Turning an unconverged T2′ solve into a rigorous bound

Example 1: dinitrogen trioxide with its O1–N2 bond stretched to 2.95 Å, in the valence orbitals of 6-31G

Dinitrogen trioxide (N₂O₃, SMILES O=N[N+](=O)[O-], with its heavy atoms numbered from the left), with its O1–N2 bond stretched from 1.16 to 2.95 Å. Its nuclei are fixed at these points, in Å:
O1 −1.042 −2.743 0
N2 0.991 −0.606 0
N3 0.216 0.856 0
O4 0.946 1.784 0
O5 −0.96 0.741 0
We keep 28 electrons in 20 localized RHF/6-31G valence orbitals, freeze 10 core electrons and leave out everything beyond the span of the intrinsic atomic orbitals (built on a minimal ANO-RCC basis). Filled in Hartree–Fock: 1 = s(O1), 2 = pz(O1), 3 = p(O1), 4 = s(N2), 5 = p(N2), 6 = σ(N2–N3), 7 = σ(N3–O4), 8 = πz(N3–O4), 9 = σ(N3–O5), 10 = πz(N3–O5), 11 = s(O4), 12 = p(O4), 13 = s(O5), 14 = p(O5). Empty: 15 = p′(O1), 16 = pz(N2), 17 = σ*(N2–N3), 18 = σ*(N3–O4), 19 = πz*(O4–N3–O5), 20 = σ*(N3–O5).

H is the Hamiltonian in these orbitals, defined by its integrals rounded to doubles, and E₀ is its lowest singlet energy, in this finite basis and not the continuum. Energies are in millihartree, measured from the Hartree–Fock energy, rounded to −332.78242 hartree. Hartree–Fock means the solution that our iterations reach, which need not be the lowest. Bounds are proved, rounding errors included, and other numbers are only computed. The bounds are rounded outwards, and the windows between them come from the printed numbers. A solve can stop short of its optimum, usually by under 0.1 millihartree, so two solves of the same program can differ slightly.

A lower bound L comes from a semidefinite program that writes H − L as a sum of squares, plus terms that vanish at this electron number and spin. The P, Q and G conditions supply the squares O†O in which O is a sum of terms a_p a_q (P), of terms a†_p a†_q (Q), or of terms a†_p a_q and a constant (G). The T2′ condition supplies (C + u)†(C + u) + (C + v)(C + v)†, whose three-body parts cancel. Here C is a sum of cubic terms a†_p a_q a_r, and u and v are sums of single annihilators. We use the doublet part of T2′, in which C has spin ½ and is a sum of terms E_pq a_r, where E_pq = a†_p↑ a_q↑ + a†_p↓ a_q↓. The dual program minimizes the energy over one- and two-electron density matrices that give the vanishing terms a zero mean and no allowed square a negative one. No real state need have these relaxed density matrices.

An upper bound comes from a trial state, for which we try two or more choices of orbitals and starting point, suggested by a rough solve with T2′, and keep the most promising. Apart from the bound, we compute the state's second-order perturbation correction, from a random sample of its terms if there are too many to sum.

A selected-CI trial state of about 1 million determinants in natural orbitals gives E₀ ≤ −462.4, and second-order perturbation theory would lower its energy by 0.62. P, Q and G give E₀ ≥ −535.2, so the window between the bounds is 72.8 wide.

An iterative solver never satisfies the identity exactly. Any coefficients prove some bound. Subtract the Q, G and T2′ squares and the vanishing terms from H, choosing the latter so that no one-electron part is left. What remains is a constant c plus a sum over pairs of electrons of one two-electron operator K, which in an exact certificate would be the Gram matrix of the P squares. Each pair contributes at least K's lowest eigenvalue λ for its spin. A singlet of N = 28 electrons has N(N + 2)/8 = 105 singlet pairs and 3N(N − 2)/8 = 273 triplet pairs. So E₀ ≥ c + 105 λ(singlet) + 273 λ(triplet). In the tables we round c and each λ down, and work out that bound from them.

We add T2′, and solve with an augmented Lagrangian method that works on the squares' coefficients directly. It penalizes the identity's squared error, its Lagrange multipliers are the density matrices, and each step is one quasi-Newton update. We stop after various numbers of steps. The energy of the density matrices is no bound, as they aren't yet feasible or optimal.
steps | energy of the density matrices | c | λ(singlet) | λ(triplet) | E₀ ≥
20 | −263.4 | −1362.56 | −69.4 | −25.5 | −15611.1
45 | −289.9 | −665.01 | −21.4 | −5.98 | −4544.6
75 | −311.1 | −543.30 | −17.8 | −5.64 | −3952.1
115 | −344.0 | −519.51 | −33.8 | −25.7 | −11084.7
165 | −457.6 | −517.99 | −30.3 | −14.7 | −7712.6
225 | −479.0 | −478.56 | −26.0 | −7.62 | −5288.9
380 | −470.5 | −473.44 | −9.47 | −2.71 | −2207.7
620 | −468.8 | −466.42 | −3.17 | −0.579 | −957.4
860 | −468.0 | −467.27 | −0.970 | −0.217 | −628.4

Look at step 115, where the eigenvalues cost about 105·33.8 + 273·25.7 = 10565.1. That assumes that every pair sits in K's lowest eigenvector. Here are its three lowest for each spin, with their largest components on pairs of orbitals, and the number of pairs that the trial state has in each.
spin | eigenvalue | largest components | pairs in the trial state
singlet | −33.8 | 1.00 (15,1) − 0.04 (5,1) + 0.03 (3,1) | 0.50
singlet | −22.3 | 1.00 (16,4) − 0.04 (19,4) + 0.03 (16,6) | 0.50
singlet | −12.1 | 0.99 (16,15) − 0.09 (19,15) − 0.03 (5,2) | 0.73
triplet | −25.7 | 1.00 (15,1) − 0.01 (6,1) − 0.01 (3,1) | 1.48
triplet | −8.44 | 0.97 (15,10) − 0.23 (15,8) + 0.01 (19,15) | 1.43
triplet | −7.91 | 0.97 (15,8) + 0.23 (15,10) + 0.01 (8,5) | 1.45

One remedy bounds the remainder with P, Q and G in place of P alone. We hold that step's T2′ squares fixed, multiply their sum by a factor θ, and solve the cheaper program for the other squares. Taking θ below 1 leaves a share of H to absorb the error. For an exact certificate it would cost at most (1 − θ) times the gain of T2′ over P, Q and G.
θ | E₀ ≥ | window
1 | −555.2 | 92.8
0.995 | −551.0 | 88.6
0.98 | −542.0 | 79.6
0.97 | −537.6 | 75.2
0.95 | −531.2 | 68.8

Another remedy repairs the identity. From step 115 we stop optimizing the bound, and only minimize the identity's squared error over the coefficients of all the squares.
repair steps | c | λ(singlet) | λ(triplet) | E₀ ≥
2 | −521.39 | −33.1 | −20.5 | −9593.4
5 | −521.62 | −33.2 | −16.0 | −8375.7
10 | −518.50 | −25.3 | −14.5 | −7133.5
20 | −530.04 | −20.3 | −12.1 | −5964.9
40 | −543.65 | −14.5 | −7.81 | −4198.3
80 | −564.03 | −3.00 | −2.34 | −1517.9
160 | −570.72 | −0.143 | −0.113 | −616.6

Such a direct repair can cost the bound more than it needs to. A gradual one first goes on optimizing with the density matrices held fixed, while it raises the penalty on the error in three stages of 40 steps. Here are both, from each stop. From the 30th repair step on we check the bound now and then, until the error is negligible or we reach 300 steps, and give the best.
steps | E₀ ≥, after a direct repair | after a gradual one
20 | −828.2 | −733.4
45 | −663.2 | −681.3
75 | −592.9 | −557.8
115 | −571.8 | −528.2
165 | −508.4 | −486.0
225 | −497.3 | −475.8
380 | −473.4 | −472.0
620 | −470.3 | −470.3
860 | −470.2 | −470.3
A converged solve gives E₀ ≥ −468.9, a window of 6.5.

Example 2: MnCl with its Mn–Cl bond stretched to 3.45 Å (singlet), in 6-31G

The definitions and methods carry over from above, with every symbol now referring to this example.

MnCl, with its Mn–Cl bond stretched from 2.18 to 3.45 Å. Its nuclei are fixed at these points, in Å:
Mn 0 0 −1.396
Cl 0 0 2.054
We keep 14 electrons in 26 localized RHF/6-31G orbitals, and freeze 28 core electrons. Filled in Hartree–Fock: 1 = dx²−y²(Mn), 2 = dyz(Mn), 3 = dxz(Mn), 4 = s(Cl), 5 = pz(Cl), 6 = px(Cl), 7 = py(Cl). Empty: 8 = s(Mn), 9 = dxy(Mn), 10 = dz²(Mn). Outer (empty, and beyond the valence shells): 11–22 = s, px, py, pz, px′, py′, pz′, dxy, dyz, dz², dxz, dx²−y² on Mn; 23–26 = s, px, py, pz on Cl.

Energies are in millihartree, measured from the Hartree–Fock energy, rounded to −1608.86100 hartree.

A selected-CI trial state of about 1 million determinants in localized orbitals gives E₀ ≤ −210.0, and second-order perturbation theory would lower its energy by 0.69. P, Q and G give E₀ ≥ −326.2, so the window between the bounds is 116.2 wide.

A singlet of N = 14 electrons has N(N + 2)/8 = 28 singlet pairs and 3N(N − 2)/8 = 63 triplet pairs. So E₀ ≥ c + 28 λ(singlet) + 63 λ(triplet).

We add T2′, and solve with an augmented Lagrangian method that works on the squares' coefficients directly. We stop after various numbers of steps.
steps | energy of the density matrices | c | λ(singlet) | λ(triplet) | E₀ ≥
20 | −140.2 | −638.00 | −54.3 | −19.8 | −3405.8
45 | −163.1 | −485.13 | −19.2 | −12.8 | −1829.2
75 | −194.4 | −405.99 | −13.3 | −5.19 | −1105.4
115 | −217.5 | −322.03 | −18.9 | −7.14 | −1301.1
165 | −233.6 | −297.47 | −18.2 | −4.91 | −1116.4
225 | −229.5 | −255.79 | −3.99 | −1.52 | −463.3
380 | −240.0 | −240.20 | −2.08 | −0.739 | −345.0
620 | −237.9 | −237.13 | −2.17 | −0.455 | −326.6
860 | −238.1 | −238.19 | −0.576 | −0.213 | −267.8

Look at step 75, where the eigenvalues cost about 28·13.3 + 63·5.19 = 699.4.
spin | eigenvalue | largest components | pairs in the trial state
singlet | −13.3 | 0.62 (10,10) − 0.51 (10,8) + 0.47 (9,9) | 0.36
singlet | −12.8 | 0.68 (10,8) + 0.51 (9,9) − 0.30 (14,10) | 0.53
singlet | −12.6 | 0.89 (9,8) − 0.32 (14,9) − 0.17 (23,9) | 0.27
triplet | −5.19 | 0.98 (10,9) + 0.12 (9,8) − 0.11 (20,18) | 0.77
triplet | −4.76 | 0.94 (9,8) + 0.18 (14,9) − 0.14 (18,8) | 0.81
triplet | −4.68 | 0.94 (10,8) + 0.20 (14,10) − 0.13 (20,8) | 0.36

One remedy bounds the remainder with P, Q and G in place of P alone.
θ | E₀ ≥ | window
1 | −423.1 | 213.1
0.995 | −414.8 | 204.8
0.99 | −408.4 | 198.4
0.95 | −386.5 | 176.5
0.8 | −355.5 | 145.5

Another remedy repairs the identity. From step 75 we stop optimizing the bound, and only minimize the identity's squared error over the coefficients of all the squares.
repair steps | c | λ(singlet) | λ(triplet) | E₀ ≥
2 | −409.33 | −15.8 | −5.04 | −1169.3
5 | −384.32 | −18.4 | −9.61 | −1505.0
10 | −332.47 | −19.9 | −7.92 | −1388.7
20 | −354.69 | −14.0 | −2.98 | −934.5
40 | −361.87 | −2.54 | −1.41 | −521.9
80 | −366.97 | −0.0627 | −0.0345 | −370.9
160 | −367.20 | −0.0002 | −0.0001 | −367.3

steps | E₀ ≥, after a direct repair | after a gradual one
20 | −603.1 | −298.0
45 | −481.3 | −299.2
75 | −367.2 | −278.7
115 | −313.3 | −266.5
165 | −279.6 | −251.6
225 | −247.6 | −243.3
380 | −240.3 | −239.5
620 | −238.7 | −238.3
860 | −238.1 | −238.0
A converged solve gives E₀ ≥ −237.7, a window of 27.7.